When does the finite-range well (1 − r)³/r first bind in the s wave? Pointwise and averaged bounds

Take H = −∇² − g v(r) (ħ = 1, mass ½) in the continuum in three dimensions, with v(r) = (1 − r)³/r for r < 1 and v = 0 beyond. Bound states with ℓ = 0 appear at g = g₁, g₂, …. Write the radial function at zero energy as f, and bound g₁ by iterating from f₀ = 1 − r²/3. Compare the start 1 − r⁴/5, and the case of ℓ = 1.

Bounds are rounded outwards (lower ones down, upper ones up), and Temple's parameter ρ is rounded down. Errors and gaps come from the printed numbers.

Let h = Gf be the bounded solution of −h″ − 2h′/r = v f on r ≤ 1 with h′(1) = −h(1), which joins on to the radial function 1/r outside. G has a positive kernel and eigenvalues 1/gⱼ, so g₁ lies between the extremes of f/Gf for any positive f (Collatz–Wielandt). Put fₙ₊₁ = Gfₙ.

v f₀ = 1/r − 3 + 8r/3 − r³ + r⁴/3
f₁ = 11/45 − r/2 + r²/2 − 2r³/9 + r⁵/30 − r⁶/126
f₀/f₁ has its minimum 1/(11/45) = 45/11 ≈ 4.0909 at r = 0, and has its maximum (2/3)/(1/21) = 14 at r = 1.
v f₁ = 11/(45r) − 37/30 + 41r/15 − 52r²/15 + 8r³/3 − 17r⁴/15 + 4r⁵/35 + 13r⁶/105 − 2r⁷/35 + r⁸/126
f₂ = 757/17640 − 11r/90 + 37r²/180 − 41r³/180 + 13r⁴/75 − 4r⁵/45 + 17r⁶/630 − r⁷/490 − 13r⁸/7560 + r⁹/1575 − r¹⁰/13860
f₁/f₂ has its minimum (11/45)/(757/17640) = 4312/757 ≈ 5.6962 at r = 0, and has its maximum (1/21)/(199/29700) = 9900/1393 ≈ 7.1070 at r = 1. Then f₃ and f₄ are found in the same way, but not written out.

G is symmetric, so aᵢ₊ⱼ = ∫₀¹ r² v fᵢ fⱼ dr depends only on i + j, and each aₖ/aₖ₊₁ is a Rayleigh quotient above g₁.
a₀ = 1/2 − 1 + 7/12 + 1/5 − 17/54 + 1/21 + 1/24 − 1/81 = 1031/22680 ≈ 0.04545855
a₁ = 749/115830 ≈ 0.006466373, a₀/a₁ = 147433/20972 ≈ 7.029992
a₂ ≈ 0.00098652979, a₁/a₂ ≈ 6.554666
a₃ ≈ 0.00015260137, a₂/a₃ ≈ 6.464751
a₄ ≈ 0.000023677828, a₃/a₄ ≈ 6.444906

Temple's inequality needs a number ρ ≤ g₂. Here Tr G = ∫₀¹ r v dr = 1/4 = 0.25, so g₁ ≤ a₁/a₂ ≤ 6.555 gives g₂ ≥ 1/(1/4 − 1/6.555) ≥ 10.2. With ρ = 10.2, g₁ ≥ (ρaₖ₊₁ − aₖ)/(ρaₖ₊₂ − aₖ₊₁) if the numerator is positive, and k = 0 gives about 0.0204985/0.00359623. The row for fₙ gives the extremes of fₙ₋₁/fₙ, and then Temple's lower and Rayleigh's upper bound from the unrounded moments up to a₂ₙ, each pair with its relative gap.

iterate | least ratio | greatest | gap/g₁ | Temple | Rayleigh | gap/g₁
f₁ | 4.09 | 14.00 | 154% | 5.69 | 6.56 | 14%
f₂ | 5.69 | 7.11 | 22% | 6.410 | 6.4450 | 0.54%
f₃ | 6.22 | 6.57 | 5.4% | 6.4373 | 6.43919 | 0.029%
f₄ | 6.383 | 6.468 | 1.3% | 6.438749 | 6.438859 | 0.0017%

A validated node count gives 6.4388380 < g₁ < 6.4388381, and g₂ ≈ 26.67. Measured from the middle of that interval, the last step divided the least ratio's error by 3.9 and Rayleigh's by 17. Knowing g₂ ≥ 26.6 would raise Temple's bound at f₂ to 6.43855, and cut its error from 0.45% to 0.0045%.

Starting instead from f₀ = 1 − r⁴/5:
v f₀ = 1/r − 3 + 3r − r² − r³/5 + 3r⁴/5 − 3r⁵/5 + r⁶/5
f₁ = 349/1400 − r/2 + r²/2 − r³/4 + r⁴/20 + r⁵/150 − r⁶/70 + 3r⁷/280 − r⁸/360
f₀/f₁ has its minimum 1/(349/1400) = 1400/349 ≈ 4.0115 at r = 0, and has its maximum (4/5)/(25/504) = 2016/125 = 16.128 at r = 1. Indeed f₀ − (1400/349)f₁ = r(31500 − 31500r + 15750r² − 6291r³ − 420r⁴ + 900r⁵ − 675r⁶ + 175r⁷)/15705 ≥ 0.
v f₁ = 349/(1400r) − 1747/1400 + 3847r/1400 − 4899r²/1400 + 14r³/5 − 209r⁴/150 + 64r⁵/175 + 33r⁶/1400 − 19r⁷/225 + 23r⁸/420 − 2r⁹/105 + r¹⁰/360
f₂ = 123085/2794176 − 349r/2800 + 1747r²/8400 − 3847r³/16800 + 4899r⁴/28000 − 7r⁵/75 + 209r⁶/6300 − 8r⁷/1225 − 11r⁸/33600 + 19r⁹/20250 − 23r¹⁰/46200 + r¹¹/6930 − r¹²/56160
f₁/f₂ has its minimum (349/1400)/(123085/2794176) = 17413704/3077125 ≈ 5.6591 at r = 0, and has its maximum (25/504)/(249019/36036000) = 1787500/249019 ≈ 7.1782 at r = 1.
a₀ = 1/2 − 1 + 3/4 − 1/5 − 1/15 + 6/35 − 3/20 + 2/45 + 1/250 − 3/275 + 1/100 − 1/325 = 221713/4504500 ≈ 0.04922034
a₁ ≈ 0.0068763616, a₀/a₁ ≈ 7.157904
a₂ ≈ 0.0010459999, a₁/a₂ ≈ 6.573960
So a₁/a₂ gives g₁ ≤ 6.58, an error of 2.2% instead of 1.9%, and f₁/f₂ lies between 5.65 and 7.18, a gap of 24% instead of 22%.

For ℓ = 1, the radial function is r f, −h″ − 4h′/r = v f with h′(1) = −3h(1), and aᵢ₊ⱼ = ∫₀¹ r⁴ v fᵢ fⱼ dr. From f₀ = 1 − 3r²/5:
v f₀ = 1/r − 3 + 12r/5 + 4r²/5 − 9r³/5 + 3r⁴/5
f₁ = 2/25 − r/4 + 3r²/10 − 2r³/15 − r⁴/35 + 9r⁵/200 − r⁶/90
f₀/f₁ has its minimum 1/(2/25) = 25/2 = 12.5 at r = 0, and has its maximum (2/5)/(1/504) = 1008/5 = 201.6 at r = 1.
v f₁ = 2/(25r) − 49/100 + 129r/100 − 559r²/300 + 213r³/140 − 797r⁴/1400 − 1241r⁵/12600 + 827r⁶/4200 − 47r⁷/600 + r⁸/90
f₂ = 24389/6350400 − r/50 + 49r²/1000 − 43r³/600 + 559r⁴/8400 − 213r⁵/5600 + 797r⁶/75600 + 1241r⁷/882000 − 827r⁸/369600 + 47r⁹/64800 − r¹⁰/11700
f₁/f₂ has its minimum (2/25)/(24389/6350400) = 508032/24389 ≈ 20.830 at r = 0, and has its maximum (1/504)/(289/7722000) = 107250/2023 ≈ 53.015 at r = 1.
a₀ = 1/4 − 3/5 + 3/10 + 13/35 − 81/200 + 1/75 + 27/250 − 9/275 = 1163/231000 ≈ 0.005034632
a₁ = 41/409500 ≈ 0.0001001221, a₀/a₁ = 45357/902 ≈ 50.28492
a₂ ≈ 2.5629563×10⁻⁶, a₁/a₂ ≈ 39.06508
a₃ ≈ 7.1725808×10⁻⁸, a₂/a₃ ≈ 35.73269
a₄ ≈ 2.0811907×10⁻⁹, a₃/a₄ ≈ 34.46383
Tr G³ = 6689/219542400 ≈ 0.000030468 and g₁ ≤ a₁/a₂ ≤ 39.07 allow ρ = 41.7. Temple's quotient at f₂ is about (4.28010×10⁻⁷)/(1.50598×10⁻⁸), so the moments give 28.4 ≤ g₁ ≤ 34.47, while f₁/f₂ lies between 20.8 and 53.1. These gaps are 18% and 97% of the node count's g₁ ≈ 33.47.